The order of the low levels of Li₃H⁸⁺ (line with spacings R, 2R and R, R = 1 bohr)

Two electrons move in the continuum around fixed nuclei: Li(1), Li(2), Li(3) and H lie on a line in that order, with spacings R, 2R and R, where R = 1. In atomic units Ĥ = h₁ + h₂ + 1/r₁₂, with h = −∇²/2 − 3/r_Li(1) − 3/r_Li(2) − 3/r_Li(3) − 1/r_H. Energies omit the nuclear repulsion, 3/1 + 9/1 + 9/2 + 3/3 + 9/3 + 3/4 = 21.25. The point group is C∞v, of whose rotations about the z axis only multiples of 45° are used to sort the states. Levels are numbered 1¹Σ⁺, 2¹Σ⁺, … in each sector. How much of their order can be proved?

Bounds are rounded outwards (lower ones down, upper ones up). Gaps come from the printed numbers.

The states of h below −2.8 are counted by the eigenvalues above 1 of its Birman–Schwinger kernel. Expanding that in 1540 Sturmians, with a bound on the rest, shows that eigenvalue number 19 is at most 0.988, so there are only 18: 8×σ + 4×π + δ. Gaussian orbitals |i⟩ approximate those, and 5×σ + 3×π more allow for correlation. Bounds on their residuals prove h ≥ Σ eᵢ|i⟩⟨i| − 2.8(1 − P), where P projects on all 29. These are the main ones used below, with their radius about the centre of charge, their mean inverse distance from each kind of centre (which shows where they sit) and their e:

orbital | √⟨r²⟩ | ⟨1/r_Li(1)⟩ | ⟨1/r_Li(2)⟩ | ⟨1/r_Li(3)⟩ | ⟨1/r_H⟩ | e
1σ | 1.15 | 1.76 | 2.40 | 0.44 | 0.30 | −9.773
2σ | 1.48 | 0.64 | 0.67 | 2.60 | 0.89 | −8.034
3σ | 1.44 | 2.11 | 1.67 | 0.82 | 0.40 | −7.842

Without repulsion a configuration has its bare energy, the sum of its e. A state with an electron outside P is only known to lie above −9.773 − 2.8 = −12.573, a ceiling on every bound from these orbitals. Bazley's projection restores part of the repulsion: by Cauchy–Schwarz, 1/r₁₂ is at least the operator that is (Q r₁₂ Q)⁻¹ on a set Q of configurations and 0 elsewhere, so that replacement lowers every level. Here Q holds all 841 products, and the true Ĥ in the same space gives upper bounds (23 s). Each gap is relative to the level's distance below the one-electron ion at −9.759.

level | leading configuration (uncertified) | its bare energy | lower | upper | gap
1¹Σ⁺ | (1σ)² 96% | −9.773 − 9.773 = −19.546 | −18.131 | −18.020 | 1.3%
1³Σ⁺ | 1σ 2σ 91% | −9.773 − 8.034 = −17.807 | −17.355 | −17.333 | 0.29%
2¹Σ⁺ | 1σ 2σ 88% | −9.773 − 8.034 = −17.807 | −17.347 | −17.324 | 0.30%
2³Σ⁺ | 1σ 3σ 91% | −9.773 − 7.842 = −17.615 | −16.706 | −16.660 | 0.67%
3¹Σ⁺ | 1σ 3σ 83% | −9.773 − 7.842 = −17.615 | −16.009 | −15.815 | 3.2%
4¹Σ⁺ | 2σ 3σ 47% | −8.034 − 7.842 = −15.876 | −15.479 | −15.449 | 0.53%
3³Σ⁺ | 2σ 3σ over 99% | −8.034 − 7.842 = −15.876 | −15.463 | −15.437 | 0.46%

The same calculation puts every other level at −14.436 or above, so exactly 4·1 + 3·3 = 13 states lie lower, counting each level's spin and spatial degeneracy. The proved order is 1¹Σ⁺ < {1³Σ⁺, 2¹Σ⁺} < 2³Σ⁺ < 3¹Σ⁺ < {4¹Σ⁺, 3³Σ⁺}, with overlapping enclosures in braces.

Separate Temple–Lehmann bounds with correlated Gaussians narrow 1¹Σ⁺ to [−18.027410, −18.027003] and 1³Σ⁺ to [−17.335162, −17.334466].

Where one configuration makes up at least half of both a triplet and a singlet of the same symmetry, the best of these enclosures test Hund's rule. The means are those of the pure configuration in each spin:

configuration | levels | ⟨r₁₂⟩ | ⟨1/r₁₂⟩ | singlet − triplet | lower level
1σ 2σ | 1³Σ⁺, 2¹Σ⁺ | 2.25, 2.16 | 0.513, 0.649 | [−0.012534, 0.011162] | undecided
1σ 3σ | 2³Σ⁺, 3¹Σ⁺ | 1.36, 0.977 | 0.888, 1.72 | [0.651, 0.891] | triplet